Beyond T2 with three-electron density matrices: gallane (GaH₃) with Ga–H at 2.7 Å, (6e, 7o)

The model geometry is planar D3h, with these bond lengths in Å: each Ga–H 1.57. From there Ga–H1, Ga–H2 and Ga–H3 are set to 2.7 Å, the pieces moving rigidly. H is the Coulomb Hamiltonian of 6 electrons in the 7 natural orbitals of a ¹A₁ CASSCF/cc-pVDZ solution, with 14 inner orbitals (7 a₁, 1 a₂, 3 b₁, 3 b₂) kept full. This finite model is defined by its integrals in double precision, and its lower bounds say nothing about the continuum.

Orbitals (C2v labels; main atomic weights):
1 (a₁): Ga 4s
2 (a₁): σ(Ga–H1); H1 1s 48%, Ga 4p 27%
3 (b₂): σ(Ga–H2, Ga–H3); H2/H3 1s 72%, Ga 4p 27%
4 (a₁): σ*(Ga–H); H 1s 88%, Ga 4s 11%
5 (a₁): σ*(Ga–H1); Ga 4p 72%, H1 1s 18%
6 (b₂): σ*(Ga–H2, Ga–H3); Ga 4p 72%, H2/H3 1s 27%
7 (b₁): Ga 4pπ

The determinant Φ with occupations |2220000⟩ lies at −1924.5900 hartree. E is H's lowest singlet eigenvalue, in millihartree (mEh) from there, and −E will be called the correlation energy. How much of the gap that the two-electron conditions leave do the four three-electron conditions close, and which of them matter?

Energy bounds are rounded outwards (lower ones down, upper ones up). The gaps and percentages that follow come from the printed numbers, except the last sentence's shares, which are rounded to add up to 100%.

⟨H⟩ is linear in the one- and two-electron density matrices (the moments), so its minimum under conditions that every state obeys is a lower bound, here certified in interval arithmetic. The minimizing moments are called the optimum. With annihilators a, occupations n = a†a and their total N, ⟨B†B⟩ ≥ 0 for any linear combination B of monomials aa (D), a†a† (Q) or a†a (G). For aaa (T1) or a†aa (T2), the three-electron terms cancel in ⟨B†B + BB†⟩ ≥ 0. The moments are spin-invariant, and obey the sum rules ⟨X(N − 6)⟩ = ⟨XS_z⟩ = 0 for X = 1 or a†a.

Full CI (152 ¹A₁ functions) gives a state Ψ with the leading weights |2220000⟩ 0.604, |2022000⟩ 0.093, |2202000⟩ 0.093, |2111010⟩ 0.056, |2201100⟩ 0.028, |2021100⟩ 0.028. Ψ proves E ≤ −182.7230 and is numerically exact, so a lower bound's gap to that is its own slack. With two-electron moments alone:
conditions | E ≥ | gap | gap over −E | seconds
DQG | −198.76 | 16.037 | 8.8% | 0.1
DQG+T1 | −190.73 | 8.007 | 4.4% | 0.2
DQG+T1+T2 | −183.522 | 0.799 | 0.44% | 1.3

T1 and T2 each ask only that a sum of two squares be positive. With three-electron moments as further unknowns, each square can be held positive alone: ⟨B†B⟩ ≥ 0 for B of type aaa (D3) and a†a†a† (Q3), which add up to T1, and a†aa (E3) and a†a†a (F3), which add up to T2. The sum rules, now also with X = a†a†aa, tie the 20 electron triples to the 15 pairs. The unknowns grow from 245 to 2,255, and the new conditions are matrices of these sizes, by spatial symmetry.
operators | a₁ | a₂ | b₁ | b₂
D3, Q3, spin 1/2 | 40 | 16 | 20 | 36
D3, Q3, spin 3/2 | 8 | 8 | 7 | 12
E3, F3, spin 1/2 | 124 | 48 | 61 | 110
E3, F3, spin 3/2 | 48 | 24 | 27 | 48

Each line below adds some of them to DQG+T1+T2. An eigenvalue is the least value of a condition's mean square over B with coefficients of norm 1, and the last column has those below −10⁻⁵ of the conditions left out, at the optimum found. That optimum is uncertified. Its three-electron moments do not enter ⟨H⟩ and need not be unique, so one violated inequality can sometimes be mended at no cost, even where the whole condition cannot.
added | E ≥ | gap over −E | share of the DQG+T1+T2 gap closed | seconds | eigenvalues
D3 and Q3 | −183.469 | 0.41% | 6.6% | 18 | E3 −0.0082, F3 −0.0083
E3 | −182.963 | 0.13% | 70% | 21 | D3 −0.00010, Q3 −0.00054, F3 −0.0013
F3 | −183.195 | 0.26% | 41% | 19 | D3 −0.0062, Q3 −0.00004, E3 −0.0082
E3 and F3 | −182.7517 | 0.016% | 96% | 27 | D3 −0.00006
all four | −182.7450 | 0.012% | 97% | 25 | –

With D3 and Q3, the optimum violates F3, for example on orbitals 4 [σ*(Ga–H)] and 7 [Ga 4pπ]. For B = a†₄↑a†₇↑a₇↓, B†B = (1−n₄↑)(1−n₇↑)n₇↓ = n₇↓ − n₄↑n₇↓ − n₇↑n₇↓ + n₄↑n₇↑n₇↓ has the rounded mean 0.0000 in Ψ, but −0.0004 in that optimum. T2 lets this pass, because the optimum's ⟨BB†⟩ is just large enough to make up for it. Imposing this inequality alone gains next to nothing.

With F3, the optimum violates E3, for example on orbitals 1 [Ga 4s], 4 [σ*(Ga–H)], 6 [σ*(Ga–H2, Ga–H3)] and 7 [Ga 4pπ]. Take B₁ = a†₇↑a₆↑a₄↑, B₂ = a†₆↓a₇↓a₄↑ and B₃ = a†₆↓a₇↓a₁↑.
rounded mean of | Ψ | optimum
B₁†B₁ = n₄↑n₆↑(1−n₇↑) = n₄↑n₆↑ − n₄↑n₆↑n₇↑ | 0.0138 | 0.0139
B₂†B₂ = n₄↑(1−n₆↓)n₇↓ | 0.0039 | 0.0049
B₃†B₃ = n₁↑(1−n₆↓)n₇↓ | 0.0009 | 0.0009
B₁†B₂ = n₄↑a†₆↑a†₆↓a₇↓a₇↑ | 0.0015 | 0.0046
B₁†B₃ = a†₄↑a†₆↑a₇↑a†₆↓a₇↓a₁↑ = a†₄↑a†₆↑a†₆↓a₇↓a₇↑a₁↑ | 0.0007 | −0.0009
B₂†B₃ = (1−n₆↓)n₇↓a†₄↑a₁↑ | 0.0018 | 0.0023
For B = B₁ − 2B₂ + 3B₃, the last column gives ⟨B†B⟩ = 0.0139 + 4×0.0049 + 9×0.0009 − 4×0.0046 − 6×0.0009 − 12×0.0023 = −0.0098, against 0.0141 in Ψ. T2 lets this pass, because the optimum's ⟨BB†⟩ is about 0.15, which makes up for it. Imposing this 3×3 block alone gives E ≥ −183.193, closing 0.4% of the gap of that rung.

The optima can be compared with Ψ. In this selection, n with no arrow counts both spins, and S is an orbital's spin.
rounded mean of | Ψ | all four | DQG+T1+T2 | DQG
n₁ | 1.927 | 1.927 | 1.924 | 1.889
n₂, n₃ | 1.606 | 1.606 | 1.604 | 1.616
n₄ | 0.576 | 0.576 | 0.578 | 0.557
n₅, n₆ | 0.127 | 0.127 | 0.128 | 0.138
n₇ | 0.031 | 0.031 | 0.032 | 0.046
a†₄↑a†₄↓a₂↓a₂↑ | −0.249 | −0.248 | −0.247 | −0.267
a†₇↑a†₇↓a₁↓a₁↑ | −0.113 | −0.113 | −0.113 | −0.136
a†₅↑a†₅↓a₂↓a₂↑ | −0.077 | −0.077 | −0.080 | −0.103
S₄·S₅ | −0.048 | −0.048 | −0.049 | −0.059
S₂·S₃ | −0.044 | −0.044 | −0.045 | −0.047

So −182.7450 ≤ E ≤ −182.7230. The three-electron conditions divide the gap by about 0.799/0.0220 = 36, for 19 times the run time. What is left is the sum of the certificate's squares in Ψ. In the one found, before rounding, F3 holds 46%, E3 holds 45%, D3 holds 5% and Q3 holds 4%.